Bounds on the width of the lowest band of a planar rotor in the potential 3 cos φ − 4 cos 4φ

A planar rotor has H = (n − g)² + V in units of its rotational constant, with V = 3 cos φ − 4 cos 4φ and n = −i d/dφ on functions of period 2π. A flux of g quanta threads its ring. Bound the width of the lowest band, Δ, which is the ground energy at g = ½ minus that at g = 0.

Bounds, including derived ones, are rounded outwards (lower ones down, upper ones up). The relative width of Δ's interval comes from the printed numbers.

Gauging g away makes ψ periodic at g = 0 and antiperiodic at g = ½. Let E₀ be the lowest periodic level, and E₊ and E₋ the lowest even and odd antiperiodic ones, so that Δ = min(E₊, E₋) − E₀. In z = cos φ, V = −32z⁴ + 32z² + 3z − 4. Each of these states has the sign of a known function G, so μₜ = ∫zᵗ Gψ dφ are moments of a positive measure (Handy and Bessis). Write (H − E)Gh = GR, with primes for d/dz. Then ∫GRψ = 0 for h = zᵗ is their recursion, and their Hankel minors are nonnegative.
For E₀, with G = 1 and μ₀ = 1:
  R = (z² − 1)h″ + zh′ + (−32z⁴ + 32z² + 3z − 4 − E)h
  −32μₜ₊₄ + 32μₜ₊₂ + 3μₜ₊₁ + [(t + 2)(t − 2) − E]μₜ − t(t − 1)μₜ₋₂ = 0
  μ₄ = (−4 − E + 3μ₁ + 32μ₂)/32
  μ₅ = (−3μ₁ − Eμ₁ + 3μ₂ + 32μ₃)/32
  μ₆ = (−6 − E + 3μ₁ + 32μ₂ − Eμ₂ + 3μ₃)/32
  μ₂μ₄ − μ₃² = (−4μ₂ − Eμ₂ + 3μ₁μ₂ + 32μ₂² − 32μ₃²)/32 ≥ 0
For E₊, with G = cos(φ/2) and μ₀ = 1:
  R = (z² − 1)h″ + (2z − 1)h′ + (−32z⁴ + 32z² + 3z − 3.75 − E)h
  −32μₜ₊₄ + 32μₜ₊₂ + 3μₜ₊₁ + [0.25(2t + 5)(2t − 3) − E]μₜ − tμₜ₋₁ − t(t − 1)μₜ₋₂ = 0
  μ₄ = (−15 − 4E + 12μ₁ + 128μ₂)/128
  μ₅ = (−4 − 7μ₁ − 4Eμ₁ + 12μ₂ + 128μ₃)/128
  μ₆ = (−23 − 4E + 4μ₁ + 137μ₂ − 4Eμ₂ + 12μ₃)/128
  μ₂μ₄ − μ₃² = (−15μ₂ − 4Eμ₂ + 12μ₁μ₂ + 128μ₂² − 128μ₃²)/128 ≥ 0
For E₋, with G = sin(φ/2) and μ₀ = 1:
  R = (z² − 1)h″ + (2z + 1)h′ + (−32z⁴ + 32z² + 3z − 3.75 − E)h
  −32μₜ₊₄ + 32μₜ₊₂ + 3μₜ₊₁ + [0.25(2t + 5)(2t − 3) − E]μₜ + tμₜ₋₁ − t(t − 1)μₜ₋₂ = 0
  μ₄ = (−15 − 4E + 12μ₁ + 128μ₂)/128
  μ₅ = (4 − 7μ₁ − 4Eμ₁ + 12μ₂ + 128μ₃)/128
  μ₆ = (−23 − 4E + 20μ₁ + 137μ₂ − 4Eμ₂ + 12μ₃)/128
  μ₂μ₄ − μ₃² = (−15μ₂ − 4Eμ₂ + 12μ₁μ₂ + 128μ₂² − 128μ₃²)/128 ≥ 0

An h with R > 0 contradicts this, and so excludes E. For G = 1 and E = −2.4,
  h = −z⁸ + z⁶ + 0.8z⁵ − 0.7z⁴ − 0.15z³ + 0.15z² + 0.5z − 0.205
  h′ = −8z⁷ + 6z⁵ + 4z⁴ − 2.8z³ − 0.45z² + 0.3z + 0.5
  h″ = −56z⁶ + 30z⁴ + 16z³ − 8.4z² − 0.9z + 0.3
  R = 32z¹² − 64z¹⁰ − 28.6z⁹ − 8z⁸ + 33.4z⁷ + 65.6z⁶ − 4.18z⁵ − 29.17z⁴ − 0.66z³ + 3.7z² − 0.015z + 0.028
R is positive for −1 < z < 1, with minimum 0.0097 at z ≈ −0.953. Here h changes sign at z ≈ 0.394. Kept only where h < 0, so that hR < 0, the test function is a trial state of energy below E, so E₀ < −2.4.
For G = sin(φ/2) and E = −3,
  h = z⁶ − 0.4z² − 0.2z + 0.62
  h′ = 6z⁵ − 0.8z − 0.2
  h″ = 30z⁴ − 0.8
  R = −32z¹⁰ + 32z⁸ + 3z⁷ + 54.05z⁶ + 12.4z⁵ − 62.64z⁴ − 7.6z³ + 17.14z² + 0.81z + 0.135
R is positive for −1 < z < 1. As h > 0 too, the local energy E + R/h exceeds E, and E₋ > −3 (Barta).
The table has the best bounds found as more moments are used, each with an exactly checked h. Diagonalization guides the search for E.

moments up to | E₀ | E₊ | E₋ | Δ | seconds
z⁴ | [−7.02, 6.17] | [−6.78, 6.44] | [−6.78, 6.42] | ≤ 13.5 | 0.07
z⁶ | [−6.02, 2.34] | [−3.82, 3.90] | [−5.05, 2.27] | ≤ 8.29 | 0.06
z⁸ | [−3.56, 1.23] | [−0.88, 1.84] | [−3.36, −0.41] | ≤ 3.15 | 0.08
z¹⁰ | [−2.99, −2.00] | [−0.27, 0.43] | [−2.86, −2.14] | ≤ 0.85 | 0.07
z¹² | [−2.63, −2.43] | [−0.03, 0.19] | [−2.59, −2.47] | ≤ 0.16 | 0.09
z¹⁶ | [−2.5387, −2.5344] | [0.0807, 0.0852] | [−2.5371, −2.5348] | ≤ 0.0039 | 0.1
z²⁰ | [−2.536556, −2.536508] | [0.083032, 0.083081] | [−2.536014, −2.535992] | [0.000494, 0.000564] | 0.2
z²⁴ | [−2.53653219, −2.53653187] | [0.08305746, 0.08305778] | [−2.53600333, −2.53600319] | [0.00052854, 0.00052900] | 0.3

The last interval for Δ has a width of 8.7×10⁻⁴ times its midpoint. At g = ½ the ground state is odd about φ = 0 in this gauge, and the first excitation energy lies in [2.61906065, 2.61906111].

The same method gives Δ as the moment of inertia is scaled, with V and the unit of energy kept. The factor 3 was not tried, as diagonalization gives too small a Δ there.

factor | Δ
0.5 | [0.0206296, 0.0206392]
1 | [0.00052854, 0.00052900]
2 | [0.00000119007, 0.00000119027]